How much frustration a ferromagnet on a modulated face-centred cubic lattice survives, J = (−1, −1, −0.25, J₄)

Spins 1/2 sit on an infinite face-centred cubic lattice with a periodic pattern of couplings. Its 3D cell has four sites (A1, A2, B1, B2), and A2(1,0,0) is A2 shifted by (1,0,0) cells. Each cell's 24 bonds form four symmetry classes:
class 1, J₁ = −1: A1–A2, A1–A2(1,0,0), A1–A2(1,0,1), A1–A2(1,−1,1) (making a connected net)
class 2, J₂ = −1: A1–B2, A1–B2(0,−1,0), A1–B2(0,−1,1), A1–B2(1,−1,1), A2–B1, A2–B1(0,−1,0), A2–B1(0,0,−1), A2–B1(−1,0,−1) (making separate nets)
class 3, J₃ = −0.25: B1–B2, B1–B2(−1,0,0), B1–B2(0,0,1), B1–B2(0,−1,1) (making a connected net)
class 4, J₄ > 0: A1–B1, A1–B1(1,0,0), A1–B1(0,−1,0), A1–B1(1,−1,0), A2–B2, A2–B2(−1,0,0), A2–B2(0,−1,0), A2–B2(−1,−1,0) (making sheets)
H = Σ J Sᵢ·Sⱼ counts each bond once, with ħ = 1. Bound J₄*, the largest J₄ at which the fully polarized state is a ground state.

Bounds are rounded outwards (lower ones down, upper ones up). Gaps and percentages come from the printed bounds.

Let p₁, p₂, p₃, p₄ average the singlet projector Π = 1/4 − S·S by class. A cell's energy exceeds the polarized state's by 4p₁ + 8p₂ + p₃ − 8J₄p₄. Three spins obey aΠ₁₂ + bΠ₂₃ ≥ Π₁₃/(1/a + 1/b) for a, b > 0, like conductances in series. The path A1–A2(1,0,1)–B1 spans a class-4 bond. Sharing each ferromagnetic coupling among that path's symmetry copies gives 1/2 to its one class-1 bond and 1 to its one class-2 bond. So J₄* ≥ 1/(2 + 1) = 1/3.

To test a magnon, tilt the spins by small angles proportional to u = 0, 3, 4, −1 on A1, A2, B1, B2 in every cell. A bond's Π is then proportional to (Δu)², and by class Σ(Δu)² is 4 × 3² = 36, 8 × 1² = 8, 4 × 5² = 100 and 8 × 4² = 128. So J₄* ≤ (36 + 8 + 0.25 × 100)/128 = 69/128 < 0.540.

Each of these optimized states lies below the polarized one for J₄ over its entry, by interval arithmetic.
state | J₄* ≤
one magnon, with Bloch phases (0°, 0°, 0°) per cell | 0.539
four unentangled spins, repeated by (1,0,0) (0,1,0) (0,0,1), with p₄ = 0.05 | 0.542
one 16-site cluster, repeated by (1,1,−1) (1,0,1) (1,−2,1), with p₄ = 0.18 | 0.541
one 16-site cluster joined by four 4-site gates, repeated by (1,2,−1) (1,0,1) (1,−1,0), with p₄ = 0.31 | 0.538
A search for compact bound states of two, three or four magnons found none that beats one magnon.

Spread the coefficients of 4p₁ + 8p₂ + p₃ − 8J₄p₄ over a cluster to make an operator W, perhaps with added terms whose weights cancel over equivalent places. If W ≥ 0, then summing its symmetry copies shows that no state lies below the polarized one, so J₄* ≥ J₄. Here are six of 50 clusters tried with tuned weights, each the best trade-off of bound and simplicity in its size range, except V, picked as a weaker contrast:
I, B1 with five of its twelve neighbours: B1, A2, A1, A1(−1,0,0), B2, B2(−1,0,0)
II, a class-1 bond with six of its 18 neighbours: A1, A2, A1(−1,0,0), A2(1,0,0), B1, B2, B1(0,−1,0), B2(0,−1,0)
III, a class-4 square with seven of its 26 neighbours: A1, B1, A1(−1,0,0), B1(0,−1,0), A2, A2(1,0,0), A2(−1,0,0), B2, B2(−1,0,0), B2(0,−1,0), B2(−1,−1,0)
IV, A1 with its twelve neighbours: A1, A2, A2(1,0,0), A2(1,0,1), A2(1,−1,1), B1, B1(1,0,0), B1(0,−1,0), B1(1,−1,0), B2, B2(0,−1,0), B2(0,−1,1), B2(1,−1,1)
V, B1 with its twelve neighbours: B1, A1, A1(−1,0,0), A1(0,1,0), A1(−1,1,0), A2, A2(0,1,0), A2(0,0,1), A2(1,0,1), B2, B2(−1,0,0), B2(0,0,1), B2(0,−1,1)
VI, a class-4 square with seven of its 26 neighbours and four further sites: A1, B1, A1(−1,0,0), B1(0,−1,0), A2, A2(0,1,0), A2(0,−1,0), B2, B2(−1,0,0), B2(0,−1,0), B2(−1,−1,0), A1(−1,0,−1), A1(−1,1,−1), B1(0,0,−1), B1(−1,0,−1)
The table has the best J₄ at which a search by Newton's method certified each, to 0.001, with the number of free weights in brackets.
cluster | sites | equal weights | tuned weights | added pair terms | added four-site terms | gap relative to 0.538 | seconds
I | 6 | 0.419 | 0.445 (2) | none free | none free | 17% | 0.5
II | 8 | 0.464 | 0.475 (2) | none free | 0.475 (5) | 12% | 2
III | 11 | 0.476 | 0.492 (4) | 0.496 (8) | 0.501 (58) | 6.9% | 27
IV | 13 | 0.437 | 0.495 (2) | 0.495 (3) | not run | 8.0% | 4
V | 13 | 0.470 | 0.492 (2) | 0.492 (3) | not run | 8.6% | 5
VI | 15 | 0.445 | 0.502 (10) | 0.506 (20) | not run | 5.9% | 56

At J₄ = 0.5, number the sites of VI from 1 to 15 and share out these weights evenly:
Π, class 1, total 4: 1.5 over 1–5, 3–5; 1.9 over 5–12, 5–13; 0.6 over 6–13, 7–12
Π, class 2, total 8: 0.9 over 1–8, 1–10, 3–9, 3–11; 2.2 over 2–5, 4–5; 0.1 over 2–6, 4–7; 2.2 over 5–14, 5–15; 2.6 over 8–13, 9–13, 10–12, 11–12
Π, class 3, total 1: 0.4 over 2–8, 2–9, 4–10, 4–11; 0.6 over 8–14, 9–15, 10–14, 11–15
Π, class 4, total −4: −0.9 over 1–2, 1–4, 2–3, 3–4; −1.5 over 5–8, 5–9, 5–10, 5–11; −0.5 over 6–8, 6–9, 7–10, 7–11; −1.1 over 12–14, 12–15, 13–14, 13–15
Interval Cholesky factorization proves W ≥ 0.0053 outside the polarized multiplet, where it vanishes, so J₄* ≥ 0.5. The table's 0.502 comes from a separate certificate at that J₄, with the weights tuned to seven decimals.

The best lower bound is the table's entry for VI with added pair terms, whose certificate isn't printed. So 0.506 ≤ J₄* ≤ 0.538. Cluster VI closes 84% of the distance from 1/3 to 0.538.